Moment hierarchy for the transverse-field Ising ferromagnet on the triangular kagome lattice, J = (−1, −1), h = 2

Spins 1/2 with Pauli matrices X, Y, Z sit on the infinite triangular kagome lattice (a kagome lattice with a small triangle set into each triangle). Its 2D cell has nine sites (A1 to A3, B1 to B6), and B5(0,−1) is B5 shifted by (0,−1) cells. Each cell's 18 bonds form two symmetry classes:
class 1, J₁ = −1: A1–B1, A1–B3, A1–B5(0,−1), A1–B6(0,−1), A2–B1, A2–B2, A2–B4, A2–B5, A3–B2, A3–B3, A3–B4(−1,0), A3–B6(−1,0) (making a connected net)
class 2, J₂ = −1: B1–B2, B1–B3, B2–B3, B4–B5, B4–B6, B5–B6 (making triangles)
H = Σ J ZᵢZⱼ − h Σ Xᵢ counts each bond once, with h = 2. Bound the ground-state energy per site, e.

Bounds and proved ranges are rounded outwards (lower ends down, upper ends up). Gaps and percentages come from the printed numbers.

Let z₁, z₂ be the means of ⟨ZZ⟩ over each class and x(A), x(B) those of ⟨X⟩ over each letter's sites. Then e = −(4/3)z₁ − (2/3)z₂ − (2/3)x(A) − (4/3)x(B). Squares give a first bound. Products are symmetrized, so that anticommuting strings cancel, and a string outside H is bounded by ±1.
Call A1 site 0 and B1, B3, B5(0,−1), B6(0,−1) sites 1 to 4, with T₁ = Z₀Z₁+Z₀Z₂+Z₀Z₃+Z₀Z₄ and T₂ = X₀. For V = −1.52 + 0.3 T₁ + T₂,
  0 ≤ V² = 2.3104 − 0.912 T₁ − 3.04 T₂ + 0.09 T₁² + 0.6 T₁T₂ + T₂².
On average T₁ = 4z₁, T₂ = x(A), T₁² ≤ 12 + 4z₂, T₁T₂ = 0 and T₂² = 1, so −3.648 z₁ + 0.36 z₂ − 3.04 x(A) ≥ −4.3904.
Call B1 site 0 and A1, A2, B2, B3 sites 1 to 4, with T₁ = Z₀Z₁+Z₀Z₂, T₂ = Z₀Z₃+Z₀Z₄ and T₃ = X₀. For V = −1.46 + 0.26 T₁ + 0.31 T₂ + T₃,
  0 ≤ V² = 2.1316 − 0.7592 T₁ − 0.9052 T₂ − 2.92 T₃ + 0.0676 T₁² + 0.1612 T₁T₂ + 0.52 T₁T₃ + 0.0961 T₂² + 0.62 T₂T₃ + T₃².
On average T₁ = 2z₁, T₂ = 2z₂, T₃ = x(B), T₁² ≤ 4, T₁T₂ ≤ 2 + 2z₁, T₁T₃ = 0, T₂² = 2 + 2z₂, T₂T₃ = 0 and T₃² = 1, so −1.196 z₁ − 1.6182 z₂ − 2.92 x(B) ≥ −3.9166.
Multiplying by 0.2158 and 0.4566 and adding gives e ≥ −2.73577 + R, with the remainder R = −0.000002 z₁ − 0.00549 z₂ − 0.01064 x(A) − 0.00007 x(B) (rounded away from zero). Since z₁ ≤ 1, z₂ ≤ 1, x(A) ≤ 1 and x(B) ≤ 1, R ≥ −0.01621. So e ≥ −2.7520.

Any state bounds e from above. These repeat a unit along the given cell vectors, perhaps with commuting or disjoint gates on top, so that interval arithmetic can evaluate them on the infinite lattice.
optimized unit | repeated by | e ≤
nine unentangled spins | (1,0) (0,1) | −2.5 + 10⁻⁶
nine spins with 18 commuting gates exp(−iθSᶻSᶻ), one a bond, in local axes | (1,0) (0,1) | −2.5112
one 16-site and one 11-site cluster | (1,1) (1,−2) | −2.5102
one 15-site and one 12-site cluster joined by three 4-site gates | (1,0) (1,−3) | −2.5127

The matrix ⟨P†Q⟩ over any list of operators is positive semidefinite in every state. A ground state averaged over symmetries keeps its energy, so entries can be equated under translations and 12 point operations, and many vanish or coincide by spin symmetries and time reversal. Optimizing over the remaining entries, or moments, is a semidefinite program, whose dual certificate is verified in interval arithmetic. Lists are centred on A1 and B1, with 1 included, and reach is the sum of an operator's sites' distances from the centre, in bonds. For example, with A1, B1, B3, B5(0,−1) as sites 0 to 3, the matrix's real part includes
P \ Q | Z₀ | Z₁ | Z₂ | Z₃ | iY₀
Z₀ | 1 | z₁ | z₁ | z₁ | x(A)
Z₁ | z₁ | 1 | z₂ | ⟨Z₁Z₃⟩ | 0
Z₂ | z₁ | z₂ | 1 | ⟨Z₂Z₃⟩ | 0
Z₃ | z₁ | ⟨Z₁Z₃⟩ | ⟨Z₂Z₃⟩ | 1 | 0
iY₀ | x(A) | 0 | 0 | 0 | 1

rung | operators added (how many at each centre) | moments | e ≥ | relative gap to −2.5127 | uncertified z₁, z₂, x(A), x(B) | seconds
1 | X, Y, Z to reach 1 (15+15); H's own bond strings to reach 1 (4+4) | 28 | −2.6130 | 4.0% | 0.71, 0.71, 0.60, 0.60 | <0.1
2 | X, Y, Z to reach 2 (33+30); H's own bond strings to reach 5 (26+25) | 164 | −2.5708 | 2.3% | 0.71, 0.72, 0.57, 0.57 | 0.1
3 | other Pauli strings on bonds to reach 2 (48+56) | 413 | −2.5327 | 0.80% | 0.70, 0.71, 0.56, 0.56 | 0.3
4 | products of spins two steps apart to reach 2 (90+72) | 854 | −2.5257 | 0.52% | 0.71, 0.71, 0.56, 0.55 | 1
5 | three-spin products to reach 2 (162+162) | 1265 | −2.5225 | 0.39% | 0.71, 0.71, 0.55, 0.55 | 4
6 | X, Y, Z to reach 3 (57+54); H's own bond strings to reach 8 (54+48); other Pauli strings on bonds to reach 3 (112+104); products of spins two steps apart to reach 3 (126+126); three-spin products to reach 3 (378+378) | 6617 | −2.5172 | 0.18% | 0.72, 0.72, 0.54, 0.54 | 110
Three-spin products live on connected triples.

Starting from rung 5's −2.5225, each group of operators is either dropped or extended by one shell, and the extensions' gains were used to choose rung 6:
operators | e ≥ if dropped | next reach (how many) | moments | e ≥ if extended
X, Y, Z | −2.5228 | 3 (57+54) | 2101 | −2.5200
H's own bond strings | −2.5243 | 6 (30+30) | 1455 | −2.5221
other Pauli strings on bonds | −2.5231 | 3 (112+104) | 2129 | −2.5209
products of spins two steps apart | −2.5253 | 3 (126+126) | 2053 | −2.5212
three-spin products | −2.5257 | 3 (378+378) | 3170 | −2.5196
Dropping three-spin products costs most, 0.0032 or 33% of that rung's gap. Of the extensions that were run, that of three-spin products gains most, 0.0029 or 30% of that rung's gap. Adding other Pauli strings on bonds gained 0.0381 at first, but only 0.0006 of that is lost by dropping them now.

Rung 6 raises the −2.7520 worked out above to −2.5172, with a separate certificate that isn't printed. So −2.5172 ≤ e ≤ −2.5127, which is 0.0127 to 0.0172 below the unentangled state's −2.5. Quantum Monte Carlo on 900 sites at temperature 1/10 gives an uncertified −2.5143 ± 0.0004. Minimizing and maximizing a mean under rung 5 and e ≤ −2.5127 bounds it too.
symmetry-averaged mean | rung 6, uncertified | best trial state | proved range
z₁ | 0.716 | 0.727 | 0.616 to 0.787
z₂ | 0.719 | 0.730 | 0.615 to 0.796
x(A) | 0.542 | 0.528 | not run
x(B) | 0.542 | 0.529 | 0.461 to 0.639
ZZ on A1–B2 (2 steps) | 0.698 | not run | 0.580 to 0.780
ZZ on A1–A2 (2 steps) | 0.697 | not run | 0.550 to 0.806
ZZ on A1–B4 (3 steps) | 0.695 | not run | 0.575 to 0.784
ZZ on A1–B5 (3 steps) | 0.695 | not run | not run
ZZ on A1–B6 (4 steps) | 0.696 | not run | not run

At other values of h, rung 5 and a state with commuting gates, its repeating unit and angles chosen afresh for each row, give these bounds, beside the rung's uncertified means:
h | e ≥ | e ≤ | relative gap | z₁ | z₂ | x(A) | x(B) | ZZ on A1–B2
0.5 | −2.0314 | −2.0312 | 0.0098% | 0.98 | 0.98 | 0.13 | 0.13 | 0.98
1 | −2.1260 | −2.1256 | 0.019% | 0.94 | 0.94 | 0.25 | 0.25 | 0.94
1.5 | −2.2872 | −2.2846 | 0.11% | 0.85 | 0.85 | 0.39 | 0.39 | 0.84
2.5 | −2.8422 | −2.8104 | 1.1% | 0.51 | 0.52 | 0.73 | 0.72 | 0.46
3 | −3.2419 | −3.1959 | 1.4% | 0.32 | 0.35 | 0.86 | 0.86 | 0.25
4 | −4.1564 | −4.1435 | 0.31% | 0.18 | 0.20 | 0.95 | 0.95 | 0.09